Casimir inequalities for the spin-½ Heisenberg para-phenylene chain

Each cell n ∈ ℤ has spins aₙ, bₙ, cₙ, dₙ, fₙ and gₙ of length ½ (ħ = 1), and

H = Σₙ [aₙ·bₙ + aₙ·cₙ + bₙ·dₙ + cₙ·fₙ + dₙ·gₙ + fₙ·gₙ + 2 gₙ·aₙ₊₁].

Bound the ground-state energy per cell, e, in exact rationals by adding angular momenta.

Bounds and percentage ranges are rounded outwards (lower ends down, upper ends up). The gap and percentages come from the printed bounds.

Averaged over n, let x = ⟨aₙ·bₙ + aₙ·cₙ + dₙ·gₙ + fₙ·gₙ⟩/4, y = ⟨bₙ·dₙ + cₙ·fₙ⟩/2 and z = ⟨gₙ·aₙ₊₁⟩, so that e = 4x + 2y + 2z. A block here is two groups of spins, with one coupling inside each and one between them. The pairs in a group of total length A add up to [A(A + 1) − Σs(s + 1)]/2, and groups of lengths A ≥ B have a scalar product in [−B(A + 1), AB]. A block's lowest level, averaged over its images under the lattice's symmetries, is a linear inequality on the means, and a linear program combines these.

Single bonds give x ≥ −3/4, y ≥ −3/4 and z ≥ −3/4, so e ≥ −3 − 3/2 − 3/2 = −6.

Blocks of three spins:
- b₁·(a₁ + d₁) ≥ −½×(1 + 1), so x + y ≥ −1 (the last optimum had −3/2).
- g₁·(f₁ + a₂) ≥ −½×(1 + 1), so x + z ≥ −1 (was −3/2).
Then e = 2(x + y) + 2(x + z) ≥ −2 − 2 = −4. An optimal point is x = −1/4, y = −3/4, z = −3/4. Such blocks of four, five or six gain nothing in x, y and z alone.

All two-group blocks of up to six among seven consecutive spins (ordered a₁, b₁, c₁, d₁, f₁, g₁, a₂, …), with 14 unknowns, stay at −4.

From above, take products of blocks in which two groups at full length are coupled to their least total spin. The projection theorem gives the moments, and a bond between blocks has their product. Periods of 1 and 2 cells were searched.
- Single spins, repeated every cell: point a₁, d₁, f₁ up and b₁, c₁, g₁ down. Then x = −1/4, y = −1/4 and z = −1/4, so e ≤ −2.
- Pairs, repeated every cell: couple b₁ with d₁ to a singlet, so that ⟨b₁·d₁⟩ = −3/4; likewise c₁ with f₁; likewise g₁ with a₂. Then x = 0, y = −3/4 and z = −3/4, so e ≤ −3.
- Up to five spins: nothing lower was found.

Numerically, weighted clusters of 13 spins certify e ≥ −3.367 (0.2 s for the best cluster tried), and a matrix-product state of bond dimension 32 certifies e ≤ −3.334 (0.6 s). The gap between the rational bounds −4 and −3 is 1.00, about 30% of |e| ≈ 3.334. By the numerical bounds, the rational lower bound's own error is 63 to 67% of that gap.

The matrix-product state has x = −0.2088, y = −0.6509 and z = −0.5987 (uncertified). Its excess over −4 is the sum of each inequality's slack times its multiplier:

inequality | slack | multiplier | product
x + y ≥ −1 | 0.1403 | 2 | 0.2806
x + z ≥ −1 | 0.1925 | 2 | 0.3850

These products, from the rounded means, add up to 0.6656.

With coupling J on the z bonds, e = 4x + 2y + Jz. Other blocks then matter too:
- a₁·(b₁ + c₁) ≥ −½×(1 + 1), so x ≥ −1/2.
- g₁·(d₁ + f₁ + a₂) ≥ −½×(3/2 + 1), so 2x + z ≥ −5/4.

J | optimal x, y, z | e ≥
0 to 1 | −1/2, −1/2, −1/4 | −3 − (1/4)J
1 to 4 | −1/4, −3/4, −3/4 | −5/2 − (3/4)J